The best shape of cluster for the periodic Anderson model on the stacked honeycomb lattice at n = 2

Spin-½ electrons move on an infinite three-dimensional lattice with sites A and B in each cell. Each site i also has a second orbital, labelled i′. Each cell's bonds, with the far end's cell offset in brackets, are of two types:
  α: A–B, B–A(1,0,0), B–A(0,1,0)
  β (between layers): A–A(0,0,1), B–B(0,0,1)
Each site has five bonds.

  H = −Σ_bonds t T_ij + Σ_sites [U₂ d_i′ − v T_ii′],

with T_ij = Σ_σ (c†_iσ c_jσ + h.c.), n_i = n_i↑ + n_i↓ and d_i = n_i↑ n_i↓. Here t = 1, U₂ = 4 and v = 0.5. There are n = 2 electrons per site, or 4 per cell, and e is the ground-state energy per site.

Which of these clusters of four sites gives the highest lower bound on e? Sites are named by position, so B100 is site B of cell (1,0,0).
  (a) A000 B000 A001 A010
  (b) A000 A001 B001 B002
  (c) A000 A001 B001 A002
  (d) A000 B000 A001 B001

Bounds are rounded outwards (lower ones down, upper ones up). Gaps come from the printed numbers.

Averaging a ground state over the lattice's symmetries keeps its energy and gives equivalent terms equal means. All sites are equivalent. So if a cluster operator h has the same total coefficient, for each type of term, as one cell of H − μ Σ (n_i + n_i′), then 2e − 4μ = ⟨h⟩, which is at least the lowest level λ of h over all sectors of particle number and Sᶻ. Each bound has its own best μ, and a cluster's means refer to a mixture of the lowest states of h with the right density. A cell has three α bonds and two β bonds, so with the sites numbered as listed, equal weights are:
cluster | bonds | shape | weight of a bond (α, β) | of a site
(a) | α 12 24, β 13 | path | 3/2, 2 | 1/2
(b) | α 23, β 12 34 | path | 3, 1 | 1/2
(c) | α 23, β 12 24 | star | 3, 1 | 1/2
(d) | α 12 34, β 13 24 | 4-ring | 3/2, 1 | 1/2

Upper bounds come from trial states. Uncorrelated sites, filled at random so as to minimize just the on-site terms, have energy about −0.7616. A Hartree–Fock state in a doubled cell (local spins up to 0.43 per orbital, hardly any net spin) gives e ≤ −1.9777. Separate rods holding 19/30 of the bonds, in matrix-product states of bond dimension 50, give e ≤ −1.5775. A gap is the distance from a lower bound to −1.9777, relative to the energy −0.7616 + 1.9777 = 1.2161 gained over the uncorrelated sites.

Each bound is at its best μ. N lists the particle numbers in one optimal mixture, with uncertified probabilities.
cluster | equal weights | optimized weights | gap | N | seconds
(a) | −3.8669 | −3.6088 | 134% | 8 (0.99), others (0.01) | 32
(b) | −3.7699 | −3.6716 | 139% | 8 | 12
(c) | −3.7015 | −3.4091 | 118% | 7 (0.32), 8 (0.49), 9 (0.03), 10 (0.15), others (0.01) | 31
(d) | −3.1051 | −3.1051 | 93% | 8 | 3

Cluster (d) is best either way. Here a cluster with more bonds always gives the better optimized bound. Reweighting helps (c) most, by 0.2924.

The weights of (b), at μ = 0.67, round to
  h = −0.03(T_11′ + T_44′)/2 − 0.97(T_22′ + T_33′)/2 − 3 T_23 − 2(T_12 + T_34)/2 + 0.04(d_1′ + d_4′)/2 + 7.96(d_2′ + d_3′)/2 − 0.43(n_1 + n_4)/2 − 0.91(n_2 + n_3)/2 − 0.01(n_1′ + n_4′)/2 − 1.33(n_2′ + n_3′)/2.
With 0, 1, 2, … electrons the lowest levels are about 0.00, −3.81, −7.62, −8.41, −9.10, −9.59, −10.010, −10.018, −10.023, −10.011, −9.996, −9.94, −9.83, −7.35, −4.44, −0.97, 2.64. The proved minimum gives e ≥ [−10.0233 + 0.67 × 4]/2 ≥ −3.6717. A separate certificate, not shown, has less rounded coefficients, and its own minimum over all particle numbers gives −3.6716.

The weights of (c), at μ = 0.22, round to
  h = −0.86 T_22′ − 0.14 T_33′ − 3 T_23 − 2(T_12 + T_24)/2 + 6.27 d_2′ + 1.73 d_3′ − 0.33 n_2 − 0.11 n_3 − 0.08 n_2′ − 0.36 n_3′.
The levels are about 0.00, −3.64, −7.28, −7.651, −7.696, −7.698, −7.698, −7.698, −7.698, −7.698, −7.698, −7.698, −7.697, −6.33, −3.51, −0.10, 6.24. The proved minimum gives e ≥ [−7.6983 + 0.22 × 4]/2 ≥ −3.4092. A separate certificate with less rounded coefficients gives −3.4091.

For (d) the weights, at μ = 0.43, round to
  h = −(T_11′ + T_22′ + T_33′ + T_44′)/4 − 3(T_12 + T_34)/2 − 2(T_13 + T_24)/2 + 8(d_1′ + d_2′ + d_3′ + d_4′)/4 − 0.86(n_1 + n_2 + n_3 + n_4)/4 − 0.86(n_1′ + n_2′ + n_3′ + n_4′)/4.
The levels are about 0.00, −2.74, −5.48, −6.30, −7.11, −7.41, −7.67, −7.81, −7.930, −7.67, −7.26, −5.59, −3.82, −2.02, −0.21, 2.17, 4.56. The proved minimum gives e ≥ [−7.9301 + 0.43 × 4]/2 ≥ −3.1051.

The gap 1.1274 of (d) splits among the terms of H by the difference of their uncertified means:
term | coefficient per site | mean in the bound | in the best trial state | part of the gap
T_ii′ | −0.5 | 0.452 | 0.560 | −0.054
T_ij on α bonds | −1.5 | 1.830 | 0.725 | 1.658
T_ij on β bonds | −1 | 0.154 | 0.639 | −0.485
d_i′ | 4 | 0.005 | 0.007 | 0.008

Two shapes can share H, each adding its own λ. Pairing (d) with (c) gains nothing at this precision. No other pair was tried.

Result: −3.1051 ≤ e ≤ −1.9777, a gap of 93%. The lower bound comes from cluster (d), as worked above.

With U₂ tripled, the optimized bounds become (a) −3.5972, (b) −3.6610, (c) −3.3959 and (d) −3.0897, so the lead is unchanged.